# Onsager's bound, improved by the squares of the random-phase approximation: 5 electrons in 4 orbitals of NC···Cl···SCH₃ with Cl 1.82 Å from C2 and 4.25 Å from S

The reacting complex NC···Cl···SCH₃, with Cl 1.82 Å from C2 and 4.25 Å from S, in a straight line. We keep 5 electrons in 4 localized ROHF/6-31G* orbitals of the doublet, and freeze the other 50. Filled in the mean field: 1 = σ(Cl–C2), 2 = p(Cl). Half filled: 3 = p(S). Empty: 4 = σ*(Cl–C2). The exchange integrals (pq|pq) listed below are rounded up, to keep the repulsion positive.

H = Σ h_pq E_pq + ½ Σ (pq|rs) (E_pq E_rs − δ_qr E_ps), where E_pq = a†_p↑ a_q↑ + a†_p↓ a_q↓. It is defined by these rounded integrals, in units of 10 millihartree, with h_pq = h_qp and (pq|rs) = (qp|rs) = (rs|pq). Any others are zero.
h11 = −239, h22 = −199, h33 = −90, h44 = −170, h14 = −13, h34 = −2
(11|11) = 63, (11|22) = 41, (11|33) = 11, (11|44) = 55, (22|22) = 53, (22|33) = 13, (22|44) = 42, (33|33) = 47, (33|44) = 12, (44|44) = 54
(12|12) = 3, (14|14) = 15, (24|24) = 3, (34|34) = 1
(11|14) = −4, (11|34) = 1, (22|14) = 9, (33|14) = 1, (33|34) = −1, (44|14) = −3, (44|34) = 1
(12|24) = 2

Proved bounds are rounded outwards, the gaps between them come from the printed numbers, and a number after “at most” is rounded up. Means, estimates and other approximate numbers below are rounded one at a time, so a list of them can miss its exact total in the last digit, and one that shows as zero may just be small. The bounds and gains that are used to compare choices come from unrounded coefficients, so a proof with rounded ones can differ from them. Choices that are combined are tuned again together, so their gains do not simply add.

The aim is to bound the lowest energy E of 5 electrons from below, by writing H as nonnegative operators plus a one-electron operator. Write E12 for E_pq with p = 1 and q = 2, n1 = E11, T12 = E12 + E21 and |A|² = A†A.

## The repulsion as a sum of squares

Measure the densities from their mean-field values: δn1 = n1 − 2, δn2 = n2 − 2, δn3 = n3 − 1 and δn4 = n4. Let X_pq be δn_p for p = q and T_pq for p < q, and W = ½ Σ (pq|rs) X_pq X_rs, summed over p ≤ q and r ≤ s. Then H − W = Σ h_pq E_pq + J − S. Here J is the mean field's Hartree potential less its Hartree energy, and S = ½ Σ (pr|rq) E_pq is the self-interaction:
J = −467.5 + 219 n1 + 201 n2 + 95 n3 + 206 n4 + 11 T14 + T34
S = 40.5 n1 + 29.5 n2 + 24 n3 + 36.5 n4 − 2.5 T14

Completing the square in each X in turn (a Cholesky factorization) writes W as a sum of squares of Hermitian operators, whose weights are all positive: δn1 32, δn2 13, δn3 22, δn4 2.2, T12 1.5, T14 4.3, T24 0.83, T34 0.45. Dropping W, as Onsager did, leaves
H ≥ −467.5 − 60.5 n1 − 27.5 n2 − 19 n3 − 0.5 n4 + 0.5 T14 − T34
A one-electron operator is least when the lowest eigenvectors of its matrix are filled with two electrons each. Its eigenvalues, rounded down, are −60.51, −27.5, −19.06 and −0.45, so E ≥ −467.5 − 2·60.51 − 2·27.5 − 19.06 = −662.58. Here and below, weights and slacks are shown rounded, but the weights' signs and the bounds on the eigenvalues were checked in exact arithmetic.

## A trial state

H is small enough to diagonalize numerically, so we use the ground state and its energy to choose a short trial state, allowing up to seven configurations and 26 determinants in all. For an upper bound, mix these configurations, where |22↑0⟩ means a†_1↑ a†_1↓ a†_2↑ a†_2↓ a†_3↑ acting on the vacuum, and so on:
φ1 = |22↑0⟩
φ2 = |02↑2⟩
φ3 = |20↑2⟩
The determinant |22↑0⟩ has the energy −2·239 − 2·199 − 90 + 63 + 53 + 4·41 + 2·11 + 2·13 − 2·3 = −644. By the Slater–Condon rules, the lower triangle of ⟨φi|H + 644|φj⟩ is
φ1: 0
φ2: 15, 134
φ3: 3, 3, 88
Take ψ = 100 φ1 − 11 φ2 − 3 φ3. Then ⟨ψ|H + 644|ψ⟩ = −17596 and ⟨ψ|ψ⟩ = 10130, so E ≤ −644 − 17596/10130 ≤ −645.73.

## Where the slack is

Dropping W treats every X as if it could stay at zero. But in |22↑0⟩ a transition density T_ia, from an orbital i to an emptier orbital a, has ⟨T_ia²⟩ = n_i − n_a, so the loss should be near ½ Σ (n_i − n_a)(ia|ia) = 15 + 3 + 0.5·1 = 18.5. The bounds are in fact about 16.85 apart, of which ⟨W⟩ in ψ is 15.28, and 1.56 is the one-electron operator's mean in ψ above its minimum. Rounding accounts for the remaining 0.01.

## Squares that nearly vanish on the ground state

The de-excitation E_ia gives zero on the mean-field state, so a square built around it wastes little. With a little T_ia added, w E_ia + c T_ia = (w + c) E_ia + c E_ai has the form of an annihilation operator of the random-phase approximation. For any C = Σ c_pq X_pq and w > 0,
|w E_ia + C|²/w = w E_ai E_ia + ½ (T_ia C + C T_ia) + C²/w + ½ [E_ai − E_ia, C].
The two middle terms come out of W. The commutator is a one-electron operator, by [E_pq, E_rs] = δ_qr E_ps − δ_ps E_rq. The first term has to be paid for by the gap between the two orbitals' levels, which are the coefficients of n_i and n_a in the bound on H above. The operator E_ai E_ia is at most 2, and vanishes if a is empty or i is full, so for any split w = u + v with u, v ≥ 0,
2u (2 − n_i) + 2v n_a − w E_ai E_ia ≥ 0.
Subtracting this from H raises level i by 2u and lowers level a by 2v. For an estimate take C = c T_ia alone. It uses up the term ½ K T_ia² of W, where K = (ia|ia), when c + c²/w = K/2, and its commutator c (n_a − n_i) then gains c for each electron that i has more than a. The levels meet when 2w + 2c reaches their gap Δ, which gives c = KΔ/(2K + 2Δ).

| excitation i → a | K | Δ | c | w | estimated gain |
| --- | --- | --- | --- | --- | --- |
| 1 → 4 | 15 | 60 | 6.0 | 24.0 | 12.0 |
| 2 → 4 | 3 | 27 | 1.35 | 12.2 | 2.7 |
| 3 → 4 | 1 | 18.5 | 0.5 | 8.8 | 0.5 |

Excitations that share an orbital have to share its distance from the Fermi level, so begin with the best set that share none, leaving out any that gains under a tenth as much as the largest. That is 1 → 4 alone, for an estimated gain of 12.0. Once T_ia² is used up, W can stay positive only if its other terms with T_ia go too. So each further X_pq enters C with about (ia|pq)/(1 + 2c/w), less whatever any other squares already take of that coupling. Since all the levels have to fit around one Fermi level, we take w and its split into u and v from a numerical optimization of every coefficient, and then tune them to suit this rule for C.

For 1 → 4 take u = 17 and v = 3.4:
68 − 34 n1 + 6.8 n4 − 20.4 E41E14 ≥ 0
|20.4 E14 + C14|²/20.4 ≥ 0, with C14 = 5.83 T14 − 2.5 δn1 + 5.7 δn2 + 0.6 δn3 − 1.9 δn4
½ [E41 − E14, C14] = −5.83 n1 + 5.83 n4 − 0.3 T14

Subtract all these nonnegative operators from H. An exact Cholesky factorization confirms that what remains of W is still a sum of squares. Its terms in the T_ia² are roughly
0.0039 T14² + 1.5 T24² + 0.50 T34²
Dropping it leaves
H ≥ −535.5 − 20.67 n1 − 27.5 n2 − 19 n3 − 13.13 n4 + 0.8 T14 − T34
Its eigenvalues, rounded down, are −27.5, −20.77, −19.16 and −12.89, so E ≥ −535.5 − 2·27.5 − 2·20.77 − 19.16 = −651.2.

The lower bound is at most 5.47 below the upper bound. Evaluating each nonnegative part in ψ shows where that slack lies.

| part | slack |
| --- | --- |
| the bound on E41E14 | 0.50 |
| the square for 1 → 4 | 0.85 |
| what remains of W | 3.55 |
| the one-electron part | 0.57 |

## What to add next

- A square for another excitation takes its exchange integral out of W, but competes for the same gaps.
- The bound on E_ai E_ia is loose when both electrons have moved from i to a. Squares of pair operators can put that slack to use. A plain square leaves a loss of K − 2c = K²/(K + Δ), which is roughly twice the pair's true correlation energy, so they should win back about half of that.
- Any sum q of the δn is an integer, so q(q + 1) ≥ 0 and q(q − 1) ≥ 0. Subtracting a multiple of the first spends some of W to lower those orbitals' levels, and of the second to raise them, which can leave more room for u and v.
- A leftover term in T_ia lets the one-electron part mix i and a without paying any repulsion. Centring the squares on another density adds that density's potential, which can cancel the term.

With every coefficient optimized numerically, the inequalities used so far would give about −651.11. The table has a selection of candidates. The last column is how much each candidate would add to that, optimized in the same way (computed, not proved).

| candidate | evidence | gain |
| --- | --- | --- |
| a square for 2 → 4 | what remains of W's T24² term is 2.8 in ψ, and level 4 is now 14.4 above level 2 | 2.42 |
| a square for 3 → 4 | what remains of W's T34² term is 0.5 in ψ, and level 4 is now 5.9 above level 3 | 0.49 |
| pair squares for 1 → 4 | ½ K²/(K + Δ) ≈ 1.50 | 1.21 |
| a downward shift of levels 1 and 4 | now at −20.7 and −13.1 | 0.00 |
| an upward shift of levels 1 and 4 | now at −20.7 and −13.1 | 0.00 |
| a downward shift of level 3 | now at −19.0 | 0.00 |
| an upward shift of level 3 | now at −19.0 | 0.00 |
| new centres | T34 has the coefficient −1.0, and level 4 is now 5.9 above level 3 | 0.28 |

Go through the best candidates in order of gain, keeping each that still adds enough to those already kept, up to three now and two more in a second and last round. What counts as enough is set afresh in each round, from its best gain and the distance to the upper bound. Take a square for 2 → 4 and pair squares for 1 → 4, for a bound of about −647.46.

After that the others would add: a square for 3 → 4, 0.67; a downward shift of levels 1 and 4, 0.00; an upward shift of levels 1 and 4, 0.00; a downward shift of level 3, 0.00; an upward shift of level 3, 0.22; new centres, 0.13.

Take a square for 3 → 4 and an upward shift of level 3 as well, for a bound of about −646.54.

## The improved proof

Start again from Onsager's form of H, with new weights and with operators D in place of the C. The weights are found as before, and the D follow the same rule as the C. With that rule and the rounding, the proof can fall short of the optimized bound.

With the pair operator P_p = a_p↓ a_p↑, the bound on E_ai E_ia still holds after subtracting 2u |P_i†|² + 2v |P_a|². Put in their place 2u |P_i† + t P_a†|² + 2v |P_a + t P_i|², which nearly vanish if −t is near the amplitude for moving the pair from i to a. Since 2 (P_a†P_i + P_i†P_a) = T_ia² − 2 E_ai E_ia + n_a − n_i, 2|P_i|² ≤ n_i and 2|P_a†|² ≤ 2 − n_a, that gives
2u (2 − n_i) + 2v n_a + ½ s (T_ia² + n_a − n_i) + u t² (2 − n_a) + v t² n_i − w E_ai E_ia ≥ 0,
where s = 2 (u + v) t and w = u + v + s. We round u t² and v t² up.

For 1 → 4 take u = 21, v = 0 and s = 5.6, so that t ≈ 0.13:
84.76 − 44.8 n1 + 2.42 n4 + 2.8 T14² − 26.6 E41E14 ≥ 0
|26.6 E14 + D14|²/26.6 ≥ 0, with D14 = 4.07 T14 − 3.1 δn1 + 6.9 δn2 + 0.8 δn3 − 2.3 δn4
½ [E41 − E14, D14] = −4.07 n1 + 4.07 n4 − 0.4 T14

For 2 → 4 take u = 7.6 and v = 0:
30.4 − 15.2 n2 − 7.6 E42E24 ≥ 0
|7.6 E24 + D24|²/7.6 ≥ 0, with D24 = 1.28 T24 + 1.5 T12
½ [E42 − E24, D24] = −1.28 n2 + 1.28 n4 + 0.75 T14

For 3 → 4 take u = 0 and v = 0.6:
1.2 n4 − 0.6 E43E34 ≥ 0
|0.6 E34 + D34|²/0.6 ≥ 0, with D34 = 0.32 T34 + 0.5 δn1 − 0.5 δn3 + 0.5 δn4
½ [E43 − E34, D34] = −0.32 n3 + 0.32 n4 − 0.5 T34

To shift the levels take
7.9 δn3(δn3 − 1) ≥ 0

Subtract all these nonnegative operators from H. An exact Cholesky factorization confirms that what remains of W is still a sum of squares. Its terms in the T_ia² are roughly
0.0073 T14² + 0.0044 T24² + 0.0093 T34²
Dropping it leaves
H ≥ −590.56 − 11.63 n1 − 11.02 n2 − 10.78 n3 − 9.79 n4 + 0.15 T14 − 0.5 T34
Its eigenvalues, rounded down, are −11.65, −11.02, −10.99 and −9.58, so E ≥ −590.56 − 2·11.65 − 2·11.02 − 10.99 = −646.89.

The lower bound is at most 1.16 below the upper bound. Evaluating each nonnegative part in ψ shows where that slack lies.

| part | slack |
| --- | --- |
| the bound on E41E14 | 0.04 |
| the square for 1 → 4 | 0.05 |
| the bound on E42E24 | 0.01 |
| the square for 2 → 4 | 0.28 |
| the bound on E43E34 | 0.02 |
| the square for 3 → 4 | 0.19 |
| 7.9 δn3(δn3 − 1) | 0.00 |
| what remains of W | 0.27 |
| the one-electron part | 0.30 |

## Result

So −646.89 ≤ E ≤ −645.73 is proved for this Hamiltonian. The window is 1.16 wide (about 12 millihartree), against the 1.73 by which the upper bound lies below the mean-field determinant. Diagonalizing in floating point gives E ≈ −645.74, which isn't part of the proof.

# The same method for 5 electrons in 4 orbitals of NC···Cl···SCH₃ with Cl 2.01 Å from C2 and 2.76 Å from S

The reacting complex NC···Cl···SCH₃, with Cl 2.01 Å from C2 and 2.76 Å from S, in a straight line. We keep 5 electrons in 4 localized ROHF/6-31G* orbitals of the doublet, and freeze the other 50. Filled in the mean field: 1 = σ(Cl–C2), 2 = p(Cl). Half filled: 3 = p(S). Empty: 4 = σ*(Cl–C2).

H = Σ h_pq E_pq + ½ Σ (pq|rs) (E_pq E_rs − δ_qr E_ps), where E_pq = a†_p↑ a_q↑ + a†_p↓ a_q↓. It is defined by these rounded integrals, in millihartree, with h_pq = h_qp and (pq|rs) = (qp|rs) = (rs|pq). Any others are zero.
h11 = −2223, h22 = −2017, h33 = −1160, h44 = −1729, h12 = −3, h13 = 7, h14 = −171, h23 = 1, h24 = −1, h34 = −152
(11|11) = 558, (11|22) = 388, (11|33) = 165, (11|44) = 505, (22|22) = 531, (22|33) = 198, (22|44) = 401, (33|33) = 448, (33|44) = 194, (44|44) = 496
(12|12) = 19, (13|13) = 10, (14|14) = 144, (23|23) = 2, (24|24) = 19, (34|34) = 22
(11|13) = −36, (11|14) = −39, (11|34) = 62, (22|13) = 3, (22|14) = 99, (22|34) = 30, (33|13) = 25, (33|14) = 24, (33|23) = 1, (33|34) = −54, (44|13) = −26, (44|14) = −20, (44|34) = 53
(12|23) = 3, (12|24) = 17, (13|14) = 28, (13|34) = −11, (14|34) = −17, (23|24) = 4

The aim is to bound the lowest energy E of 5 electrons from below, by writing H as nonnegative operators plus a one-electron operator.

## The repulsion as a sum of squares

Measure the densities from their mean-field values: δn1 = n1 − 2, δn2 = n2 − 2, δn3 = n3 − 1 and δn4 = n4. Then H − W = Σ h_pq E_pq + J − S.
J = −4680 + 2057 n1 + 2036 n2 + 1174 n3 + 2006 n4 − 41 T13 + 144 T14 + T23 + 130 T34
S = 365.5 n1 + 285.5 n2 + 241 n3 + 340.5 n4 − 12.5 T13 − 26.5 T14 + 0.5 T23 + 15.5 T34

Completing the square in each X in turn (a Cholesky factorization) writes W as a sum of squares of Hermitian operators, whose weights are all positive: δn1 279, δn2 131, δn3 186, δn4 14, T12 9.5, T13 1.4, T14 12, T23 0.76, T24 1.3, T34 0.30. Dropping W, as Onsager did, leaves
H ≥ −4680 − 531.5 n1 − 266.5 n2 − 227 n3 − 63.5 n4 − 3 T12 − 21.5 T13 − 0.5 T14 + 1.5 T23 − T24 − 37.5 T34
Its eigenvalues, rounded down, are −533.1, −266.6, −233.7 and −55.3, so E ≥ −4680 − 2·533.1 − 2·266.6 − 233.7 = −6513.1.

## A trial state

H is small enough to diagonalize numerically, so we use the ground state and its energy to choose a short trial state, allowing up to seven configurations and 26 determinants in all. For an upper bound, mix these configurations, where |22↑0⟩ means a†_1↑ a†_1↓ a†_2↑ a†_2↓ a†_3↑ acting on the vacuum, and so on:
φ1 = |22↑0⟩
φ2 = |02↑2⟩
φ3 = |022↑⟩
φ4 = |↑202⟩
φ5 = |↑2↑↓⟩ − 2|↑2↓↑⟩ + |↓2↑↑⟩
The determinant |22↑0⟩ has the energy −2·2223 − 2·2017 − 1160 + 558 + 531 + 4·388 + 2·165 + 2·198 − 2·19 − 10 − 2 = −6323. By the Slater–Condon rules, the lower triangle of ⟨φi|H + 6323|φj⟩ is
φ1: 0
φ2: 144, 1024
φ3: −28, 97, 1156
φ4: 17, −25, 11, 824
φ5: 33, −33, −78, 57, 2268
Take ψ = 50 φ1 − 7 φ2 + 2 φ3 − φ4 − φ5. Then ⟨ψ|H + 6323|ψ⟩ = −56654 and ⟨ψ|ψ⟩ = 2560, so E ≤ −6323 − 56654/2560 ≤ −6345.1.

## Where the slack is

Dropping W treats every X as if it could stay at zero. But in |22↑0⟩ a transition density T_ia, from an orbital i to an emptier orbital a, has ⟨T_ia²⟩ = n_i − n_a, so the loss should be near ½ Σ (n_i − n_a)(ia|ia) = 0.5·10 + 144 + 0.5·2 + 19 + 0.5·22 = 180. The bounds are in fact about 168.0 apart, of which ⟨W⟩ in ψ is 138.1, and 29.8 is the one-electron operator's mean in ψ above its minimum. Rounding accounts for the remaining 0.1.

## Squares that nearly vanish on the ground state

| excitation i → a | K | Δ | c | w | estimated gain |
| --- | --- | --- | --- | --- | --- |
| 1 → 3 | 10 | 304.5 | 5 | 147 | 5 |
| 1 → 4 | 144 | 468 | 55 | 179 | 110 |
| 2 → 3 | 2 | 39.5 | 1 | 19 | 1 |
| 2 → 4 | 19 | 203 | 8.7 | 93 | 17 |
| 3 → 4 | 22 | 163.5 | 10 | 72 | 10 |

Excitations that share an orbital have to share its distance from the Fermi level, so begin with the best set that share none, leaving out any that gains under a tenth as much as the largest. That is 1 → 4 alone, for an estimated gain of 110. Once T_ia² is used up, W can stay positive only if its other terms with T_ia go too. So each further X_pq enters C with about (ia|pq)/(1 + 2c/w), less whatever any other squares already take of that coupling.

For 1 → 4 take u = 92 and v = 0:
368 − 184 n1 − 92 E41E14 ≥ 0
|92 E14 + C14|²/92 ≥ 0, with C14 = 47.2 T14 − 19 δn1 + 49 δn2 + 12 δn3 − 10 δn4 + 14 T13 − 8 T34
½ [E41 − E14, C14] = −47.2 n1 + 47.2 n4 + 4 T13 − 4.5 T14 + 7 T34

Subtract all these nonnegative operators from H. An exact Cholesky factorization confirms that what remains of W is still a sum of squares. Its terms in the T_ia² are roughly
2.9 T13² + 0.58 T14² + 1.0 T23² + 9.5 T24² + 10 T34²
Dropping it leaves
H ≥ −5048 − 300.3 n1 − 266.5 n2 − 227 n3 − 110.7 n4 − 3 T12 − 25.5 T13 + 4 T14 + 1.5 T23 − T24 − 44.5 T34
Its eigenvalues, rounded down, are −309, −266.5, −234.2 and −95, so E ≥ −5048 − 2·309 − 2·266.5 − 234.2 = −6433.2.

The lower bound is at most 88.1 below the upper bound.

| part | slack |
| --- | --- |
| the bound on E41E14 | 4.4 |
| the square for 1 → 4 | 16.9 |
| what remains of W | 34.8 |
| the one-electron part | 32.0 |

## What to add next

With every coefficient optimized numerically, the inequalities used so far would give about −6431.9. The table has a selection of candidates. The last column is how much each candidate would add to that, optimized in the same way (computed, not proved).

| candidate | evidence | gain |
| --- | --- | --- |
| a square for 1 → 3 | what remains of W's T13² term is 3 in ψ, and level 3 is now 73 above level 1 | 14.0 |
| a square for 2 → 3 | what remains of W's T23² term is 1 in ψ, and level 3 is now 40 above level 2 | 2.2 |
| a square for 2 → 4 | what remains of W's T24² term is 19 in ψ, and level 4 is now 156 above level 2 | 10.5 |
| a square for 3 → 4 | what remains of W's T34² term is 10 in ψ, and level 4 is now 116 above level 3 | 23.6 |
| pair squares for 1 → 4 | ½ K²/(K + Δ) ≈ 16.9 | 12.4 |
| an upward shift of levels 1 and 4 | now at −300 and −111 | 0.0 |
| a downward shift of level 2 | now at −267 | 0.1 |
| a downward shift of level 3 | now at −227 | 0.0 |
| an upward shift of level 3 | now at −227 | 0.0 |
| new centres | T34 has the coefficient −45, and level 4 is now 116 above level 3 | 1.8 |

Take a square for 3 → 4, a square for 1 → 3 and pair squares for 1 → 4, for a bound of about −6385.1.

After that the others would add: a square for 2 → 3, 0.9; a square for 2 → 4, 13.0; an upward shift of levels 1 and 4, 0.0; a downward shift of level 2, 0.1; a downward shift of level 3, 0.0; an upward shift of level 3, 0.0; new centres, 4.2.

Take a square for 2 → 4 as well, for a bound of about −6372.1.

## The improved proof

Start again from Onsager's form of H, with new weights and with operators D in place of the C.

For 1 → 4 take u = 88, v = 0 and s = 39, so that t ≈ 0.22:
360.8 − 195.5 n1 + 15.1 n4 + 19.5 T14² − 127 E41E14 ≥ 0
|127 E14 + D14|²/127 ≥ 0, with D14 = 39.8 T14 − 21 δn1 + 62 δn2 + 12 δn3 − 10 δn4 + 16.2 T13 − 9.3 T34
½ [E41 − E14, D14] = −39.8 n1 + 39.8 n4 + 4.65 T13 − 5.5 T14 + 8.1 T34

For 3 → 4 take u = 0 and v = 28:
56 n4 − 28 E43E34 ≥ 0
|28 E34 + D34|²/28 ≥ 0, with D34 = 7.8 T34 + 35 δn1 + 24 δn2 − 32 δn3 + 31 δn4 − 3.8 T13 − T14
½ [E43 − E34, D34] = −7.8 n3 + 7.8 n4 + 0.5 T13 − 1.9 T14 − 31.5 T34

For 1 → 3 take u = 16 and v = 0:
64 − 32 n1 − 16 E31E13 ≥ 0
|16 E13 + D13|²/16 ≥ 0, with D13 = 2 T13 − 17 δn1 − 5 δn2 + 10 δn3 − 12 δn4 + T14 − 2.2 T34
½ [E31 − E13, D13] = −2 n1 + 2 n3 − 13.5 T13 + 1.1 T14 + 0.5 T34

For 2 → 4 take u = 15 and v = 0:
60 − 30 n2 − 15 E42E24 ≥ 0
|15 E24 + D24|²/15 ≥ 0, with D24 = 6.5 T24 + 9 T12 + 2 T23
½ [E42 − E24, D24] = −6.5 n2 + 6.5 n4 + 4.5 T14 + T34

Subtract all these nonnegative operators from H. An exact Cholesky factorization confirms that what remains of W is still a sum of squares. Its terms in the T_ia² are roughly
0.17 T13² + 0.13 T14² + 0.73 T23² + 0.18 T24² + 0.044 T34²
Dropping it leaves
H ≥ −5164.8 − 262.2 n1 − 230 n2 − 221.2 n3 − 188.7 n4 − 3 T12 − 13.15 T13 + 1.3 T14 + 1.5 T23 − T24 − 15.6 T34
Its eigenvalues, rounded down, are −266.4, −230.4, −223.5 and −181.9, so E ≥ −5164.8 − 2·266.4 − 2·230.4 − 223.5 = −6381.9.

The lower bound is at most 36.8 below the upper bound.

| part | slack |
| --- | --- |
| the bound on E41E14 | 2.2 |
| the square for 1 → 4 | 4.9 |
| the bound on E43E34 | 1.8 |
| the square for 3 → 4 | 2.3 |
| the bound on E31E13 | 1.0 |
| the square for 1 → 3 | 0.8 |
| the bound on E42E24 | 0.0 |
| the square for 2 → 4 | 6.0 |
| what remains of W | 3.5 |
| the one-electron part | 14.4 |
| rounding of the total and of the rows above | −0.1 |

## Result

So −6381.9 ≤ E ≤ −6345.1 is proved for this Hamiltonian. The window is 36.8 millihartree wide, against the 22.1 by which the upper bound lies below the mean-field determinant. Diagonalizing in floating point gives E ≈ −6345.7, which isn't part of the proof.

# The same method for 5 electrons in 4 orbitals of NC···Cl···SCH₃ with Cl 2.19 Å from C2 and 2.48 Å from S

The reacting complex NC···Cl···SCH₃, with Cl 2.19 Å from C2 and 2.48 Å from S, in a straight line. We keep 5 electrons in 4 localized ROHF/6-31G* orbitals of the doublet, and freeze the other 50. Filled in the mean field: 1 = σ(Cl–C2), 2 = p(Cl). Half filled: 3 = p(S). Empty: 4 = σ*(C2–Cl–S).

H = Σ h_pq E_pq + ½ Σ (pq|rs) (E_pq E_rs − δ_qr E_ps), where E_pq = a†_p↑ a_q↑ + a†_p↓ a_q↓. It is defined by these rounded integrals, in millihartree, with h_pq = h_qp and (pq|rs) = (qp|rs) = (rs|pq). Any others are zero.
h11 = −2078, h22 = −2008, h33 = −1289, h44 = −1664, h12 = −5, h13 = −9, h14 = 203, h23 = 2, h24 = 3, h34 = 223
(11|11) = 497, (11|22) = 368, (11|33) = 216, (11|44) = 439, (22|22) = 532, (22|33) = 230, (22|44) = 381, (33|33) = 393, (33|44) = 257, (44|44) = 429
(12|12) = 16, (13|13) = 37, (14|14) = 128, (23|23) = 5, (24|24) = 17, (34|34) = 66
(11|13) = −57, (11|14) = 24, (11|23) = −1, (11|24) = −1, (11|34) = −97, (22|13) = 16, (22|14) = −107, (22|23) = −2, (22|24) = −1, (22|34) = −43, (33|12) = 1, (33|13) = 38, (33|14) = −9, (33|23) = 1, (33|34) = 69, (44|13) = −28, (44|14) = −6, (44|23) = −1, (44|24) = −1, (44|34) = −66
(12|23) = 5, (12|24) = −15, (13|14) = −52, (13|34) = 38, (14|23) = 1, (14|34) = −24, (23|24) = −5, (23|34) = 1

The aim is to bound the lowest energy E of 5 electrons from below, by writing H as nonnegative operators plus a one-electron operator.

## The repulsion as a sum of squares

Measure the densities from their mean-field values: δn1 = n1 − 2, δn2 = n2 − 2, δn3 = n3 − 1 and δn4 = n4. Then H − W = Σ h_pq E_pq + J − S.
J = −4618.5 + 1946 n1 + 2030 n2 + 1285 n3 + 1897 n4 + T12 − 44 T13 − 175 T14 − 5 T23 − 4 T24 − 211 T34
S = 339 n1 + 285 n2 + 250.5 n3 + 320 n4 − 19 T13 + 20.5 T14 − 0.5 T23 − 0.5 T24 − 27 T34

Completing the square in each X in turn (a Cholesky factorization) writes W as a sum of squares of Hermitian operators, whose weights are all positive: δn1 249, δn2 130, δn3 140, δn4 9.9, T12 8.0, T13 4.7, T14 3.6, T23 1.7, T24 1.4, T34 0.64. Dropping W, as Onsager did, leaves
H ≥ −4618.5 − 471 n1 − 263 n2 − 254.5 n3 − 87 n4 − 4 T12 − 34 T13 + 7.5 T14 − 2.5 T23 − 0.5 T24 + 39 T34
Its eigenvalues, rounded down, are −476.8, −263.4, −257 and −78.4, so E ≥ −4618.5 − 2·476.8 − 2·263.4 − 257 = −6355.9.

## A trial state

H is small enough to diagonalize numerically, so we use the ground state and its energy to choose a short trial state, allowing up to seven configurations and 26 determinants in all. For an upper bound, mix these configurations, where |22↑0⟩ means a†_1↑ a†_1↓ a†_2↑ a†_2↓ a†_3↑ acting on the vacuum, and so on:
φ1 = |22↑0⟩
φ2 = |02↑2⟩
φ3 = |↑2↑↓⟩ − 2|↑2↓↑⟩ + |↓2↑↑⟩
φ4 = |022↑⟩
φ5 = |↑220⟩
φ6 = |↑202⟩
The determinant |22↑0⟩ has the energy −2·2078 − 2·2008 − 1289 + 497 + 532 + 4·368 + 2·216 + 2·230 − 2·16 − 37 − 5 = −6142. By the Slater–Condon rules, the lower triangle of ⟨φi|H + 6142|φj⟩ is
φ1: 0
φ2: 128, 863
φ3: −114, 114, 2295
φ4: 52, −145, −156, 912
φ5: 1, 24, 498, −52, 420
φ6: 24, −14, −63, −38, 66, 641
Take ψ = 50 φ1 − 8 φ2 + 3 φ3 − 4 φ4 − 3 φ5 − 2 φ6. Then ⟨ψ|H + 6142|ψ⟩ = −85253 and ⟨ψ|ψ⟩ = 2647, so E ≤ −6142 − 85253/2647 ≤ −6174.2.

## Where the slack is

Dropping W treats every X as if it could stay at zero. But in |22↑0⟩ a transition density T_ia, from an orbital i to an emptier orbital a, has ⟨T_ia²⟩ = n_i − n_a, so the loss should be near ½ Σ (n_i − n_a)(ia|ia) = 0.5·37 + 128 + 0.5·5 + 17 + 0.5·66 = 199. The bounds are in fact about 181.7 apart, of which ⟨W⟩ in ψ is 142.6, and 39.1 is the one-electron operator's mean in ψ above its minimum.

## Squares that nearly vanish on the ground state

| excitation i → a | K | Δ | c | w | estimated gain |
| --- | --- | --- | --- | --- | --- |
| 1 → 3 | 37 | 216.5 | 16 | 92 | 16 |
| 1 → 4 | 128 | 384 | 48 | 144 | 96 |
| 2 → 3 | 5 | 8.5 | 1.6 | 3 | 2 |
| 2 → 4 | 17 | 176 | 8 | 80 | 16 |
| 3 → 4 | 66 | 167.5 | 24 | 60 | 24 |

Excitations that share an orbital have to share its distance from the Fermi level, so begin with the best set that share none, leaving out any that gains under a tenth as much as the largest. That is 1 → 4 alone, for an estimated gain of 96. Once T_ia² is used up, W can stay positive only if its other terms with T_ia go too. So each further X_pq enters C with about (ia|pq)/(1 + 2c/w), less whatever any other squares already take of that coupling.

For 1 → 4 take u = 43 and v = 7:
172 − 86 n1 + 14 n4 − 50 E41E14 ≥ 0
|50 E14 + C14|²/50 ≥ 0, with C14 = 36.7 T14 + 10 δn1 − 43 δn2 − 4 δn3 − 2 δn4 − 21 T13 − 10 T34
½ [E41 − E14, C14] = −36.7 n1 + 36.7 n4 + 5 T13 + 6 T14 − 10.5 T34

Subtract all these nonnegative operators from H. An exact Cholesky factorization confirms that what remains of W is still a sum of squares. Its terms in the T_ia² are roughly
9.7 T13² + 0.36 T14² + 2.5 T23² + 8.5 T24² + 31 T34²
Dropping it leaves
H ≥ −4790.5 − 348.3 n1 − 263 n2 − 254.5 n3 − 137.7 n4 − 4 T12 − 39 T13 + 1.5 T14 − 2.5 T23 − 0.5 T24 + 49.5 T34
Its eigenvalues, rounded down, are −364.2, −262.9, −257.6 and −118.9, so E ≥ −4790.5 − 2·364.2 − 2·262.9 − 257.6 = −6302.3.

The lower bound is at most 128.1 below the upper bound.

| part | slack |
| --- | --- |
| the bound on E41E14 | 5.7 |
| the square for 1 → 4 | 21.4 |
| what remains of W | 58.0 |
| the one-electron part | 43.0 |

## What to add next

With every coefficient optimized numerically, the inequalities used so far would give about −6299.6. The table has a selection of candidates. The last column is how much each candidate would add to that, optimized in the same way (computed, not proved).

| candidate | evidence | gain |
| --- | --- | --- |
| a square for 1 → 3 | what remains of W's T13² term is 10 in ψ, and level 3 is now 94 above level 1 | 10.9 |
| a square for 2 → 3 | what remains of W's T23² term is 2 in ψ, and level 3 is now 9 above level 2 | 1.9 |
| a square for 2 → 4 | what remains of W's T24² term is 16 in ψ, and level 4 is now 125 above level 2 | 6.3 |
| a square for 3 → 4 | what remains of W's T34² term is 33 in ψ, and level 4 is now 117 above level 3 | 27.6 |
| pair squares for 1 → 4 | ½ K²/(K + Δ) ≈ 16.0 | 10.3 |
| an upward shift of levels 1 and 4 | now at −348 and −138 | 0.0 |
| a downward shift of level 2 | now at −263 | 0.1 |
| a downward shift of level 3 | now at −255 | 0.0 |
| an upward shift of level 3 | now at −255 | 0.1 |
| new centres | T34 has the coefficient 50, and level 4 is now 117 above level 3 | 3.8 |

Take a square for 3 → 4, a square for 1 → 3 and pair squares for 1 → 4, for a bound of about −6251.3.

After that the others would add: a square for 2 → 3, 2.7; a square for 2 → 4, 6.7; an upward shift of levels 1 and 4, 0.0; a downward shift of level 2, 0.1; a downward shift of level 3, 0.0; an upward shift of level 3, 0.0; new centres, 16.7.

Take new centres as well, for a bound of about −6234.6.

## The improved proof

Start again from Onsager's form of H, with new weights and with operators D in place of the C.

For 1 → 4 take u = 40, v = 0 and s = 23, so that t ≈ 0.29:
166.8 − 91.5 n1 + 8.1 n4 + 11.5 T14² − 63 E41E14 ≥ 0
|63 E14 + D14|²/63 ≥ 0, with D14 = 33.3 T14 + 5 δn1 − 54 δn2 − 7 δn4 − 20.4 T13 + T23 − 7.6 T34
½ [E41 − E14, D14] = −33.3 n1 + 33.3 n4 + 3.8 T13 + 6 T14 − 10.2 T34

For 3 → 4 take u = 0 and v = 48:
96 n4 − 48 E43E34 ≥ 0
|48 E34 + D34|²/48 ≥ 0, with D34 = 20.8 T34 − 45 δn1 − 29 δn2 + 33 δn3 − 33 δn4 + 11.2 T13 − 2.9 T14 + T23
½ [E43 − E34, D34] = −20.8 n3 + 20.8 n4 + 1.45 T13 + 5.6 T14 + 0.5 T24 + 33 T34

For 1 → 3 take u = 37 and v = 0:
148 − 74 n1 − 37 E31E13 ≥ 0
|37 E13 + D13|²/37 ≥ 0, with D13 = 7.6 T13 − 23 δn1 − 4 δn2 + 16 δn3 − 12 δn4 − 6 T14 + 8.6 T34
½ [E31 − E13, D13] = −7.6 n1 + 7.6 n3 − 19.5 T13 − 4.3 T14 − 3 T34

To recentre, replace each X by X − x in the D and in what remains of W, and each E_ia in its square by E_ia − x_ia/2. These squares stay nonnegative, and the commutators don't change. The x are tuned numerically along with the weights, and x_ia tends to have the opposite sign to the leftover coefficient of T_ia:
−0.14 for δn1, −0.04 for δn2, 0.04 for δn3, 0.14 for δn4, 0.04 for T12, 0.56 for T13, 0.12 for T14, 0.14 for T23, 0.12 for T24, −0.5 for T34
The old squares minus the new ones is linear in the X, and joins the one-electron part. It is Σ (pq|rs) x_pq (X_rs − ½ x_rs) + ½ Σ (w − 2s) x_ia (T_ia − ½ x_ia). That comes to
−29.649 + 5 n1 + 6.96 n2 − 1.86 n3 + 9.98 n4 − 0.42 T12 + 10.78 T13 − 0.88 T14 + 0.04 T23 + 0.78 T24 − 17.64 T34

Subtract all these nonnegative operators from H. An exact Cholesky factorization confirms that what remains of W is still a sum of squares. Its terms in the T_ia² are roughly
0.12 T13² + 0.45 T14² + 2.5 T23² + 8.5 T24² + 0.27 T34²
Dropping it leaves
H ≥ −4962.949 − 259.6 n1 − 256.04 n2 − 243.16 n3 − 235.22 n4 − 4.42 T12 − 8.97 T13 − 0.68 T14 − 2.46 T23 − 0.22 T24 + 1.56 T34
Its eigenvalues, rounded down, are −266.1, −253.6, −239.9 and −234.6, so E ≥ −4962.949 − 2·266.1 − 2·253.6 − 239.9 = −6242.249.

The lower bound is at most 68.1 below the upper bound.

| part | slack |
| --- | --- |
| the bound on E41E14 | 4.2 |
| the square for 1 → 4 | 11.0 |
| the bound on E43E34 | 4.7 |
| the square for 3 → 4 | 11.1 |
| the bound on E31E13 | 3.7 |
| the square for 1 → 3 | 4.9 |
| what remains of W | 22.9 |
| the one-electron part | 5.4 |
| rounding of the total and of the rows above | 0.2 |

## Result

So, rounding outwards, −6242.3 ≤ E ≤ −6174.2 is proved for this Hamiltonian. The window is 68.1 millihartree wide, against the 32.2 by which the upper bound lies below the mean-field determinant. Diagonalizing in floating point gives E ≈ −6174.8, which isn't part of the proof.